Counting the vibrational levels of ²³Na–²⁰Ne

Let ρ = r/(5.6 Å) > 0 be the scaled separation in ²³Na–²⁰Ne, and u = 1/ρ. Without rotation, in cm⁻¹,

H = −B d²/dρ² + V, B = 0.05029, V = −7.96u⁶ − 9.26u⁸ + 11.48u¹⁰.

B belongs to the reduced mass 10.69 daltons. V was fitted to counterpoise-corrected CCSD(T) energies in a diffuse triple-zeta basis from 4.8 to 10.6 Å (rms error 3% of the depth), so its coefficients are not the true long-range constants. The rounded numbers define H, whose continuum starts at 0.

Bound the number N of negative eigenvalues, and the scattering length of this model. All claims are about this model, not about experiment.

Bounds on the scattering length, and figures marked "at least" or "at most", are rounded outwards (lower ones down, upper ones up).

The substitution ψ(ρ) = ρφ(u) turns ⟨H⟩/B into ∫(φ′² + qφ²)du, where bound states have φ(0) = 0, and

q = V/(Bu⁴) ≈ −158.3u² − 184.1u⁴ + 228.3u⁶.

The long tail is now a finite well, since q ≥ 0 beyond u ≈ 1.15262. Bargmann's bound is the integral of u|q| over that well, about 69.84 + 71.96 − 88.89 = 52.91, so N ≤ 52.

The curve Au¹⁰ − Cu⁶ is solvable at zero energy, by u·exp(−√(A/B)u⁴/4) times Laguerre polynomials, and gains a level each time C/√(AB) passes 5, 13, 21, …. It lies under V for A = 6.7 and C = 12.45, as 4.49 − 9.26u² + 4.78u⁴ ≥ 0. Then C/√(AB) = 21.45, so N ≤ 3.

By Sturm's oscillation theorem, N is the number of nodes of the solution of φ″ = qφ that decays into the repulsive wall; it need not vanish at u = 0. Enclose q between staircases and integrate from a point beyond which q ≥ 0. The higher staircase, started with φ = 0, raises H and can only lose nodes. The lower one, started with φ′ = 0, can only gain them. On 5 steps of 0.24, with the phase 0.24√(−q) of each step in units of π:

u | q at most | phase | nodes so far | q at least | phase | nodes so far
1.2 to 0.96 | 72 | – | 0 | −124 | 0.85 | 1
0.96 to 0.72 | −99 | 0.76 | 1 | −128 | 0.86 | 2
0.72 to 0.48 | −43 | 0.50 | 1 | −100 | 0.76 | 2
0.48 to 0.24 | −9 | 0.23 | 1 | −44 | 0.51 | 3
0.24 to 0 | 0 | – | 1 | −10 | 0.24 | 3

These staircases give 1 ≤ N ≤ 3. Once the two counts agree, no level crosses zero between the staircases, and the scattering length −5.6φ′(0)/φ(0) Å lies between theirs. Starting from u = 1.5:

steps | N | scattering length (Å) | time
16 | 2 to 3 | no bound | 20 ms
64 | 2 | [−40, −1] | 80 ms
256 | 2 | [−14.0, −6.9] | 10 ms
1024 | 2 | [−10.9, −9.1] | 50 ms
4096 | 2 | [−10.21, −9.77] | 200 ms
16384 | 2 | [−10.04, −9.93] | 800 ms

So ²³Na–²⁰Ne has exactly 2 vibrational levels in this model. Bargmann's integral is 26.5 times that, and the solvable curve has 1 too many. The semiclassical count, the integer part of ∫√(−q)du/π + 3/8 = 2.860, is right. Gribakin and Flambaum's estimate of the length is 9.49432(1 − tan 2.3597252π) = −10.637 Å, which is too low by at least 0.59 Å. Some other isotopes, with 16384 steps:

pair | B | semiclassical | N | scattering length (Å)
²³Na–²¹Ne | 0.049 | 2.89 | 2 | [−16.90, −16.71]
²³Na–²²Ne | 0.04782 | 2.92 | 2 | [−28.58, −28.23]

Gaps and ratios use the printed bounds unless stated. Intermediate decimals and uncertified values are each rounded from full precision.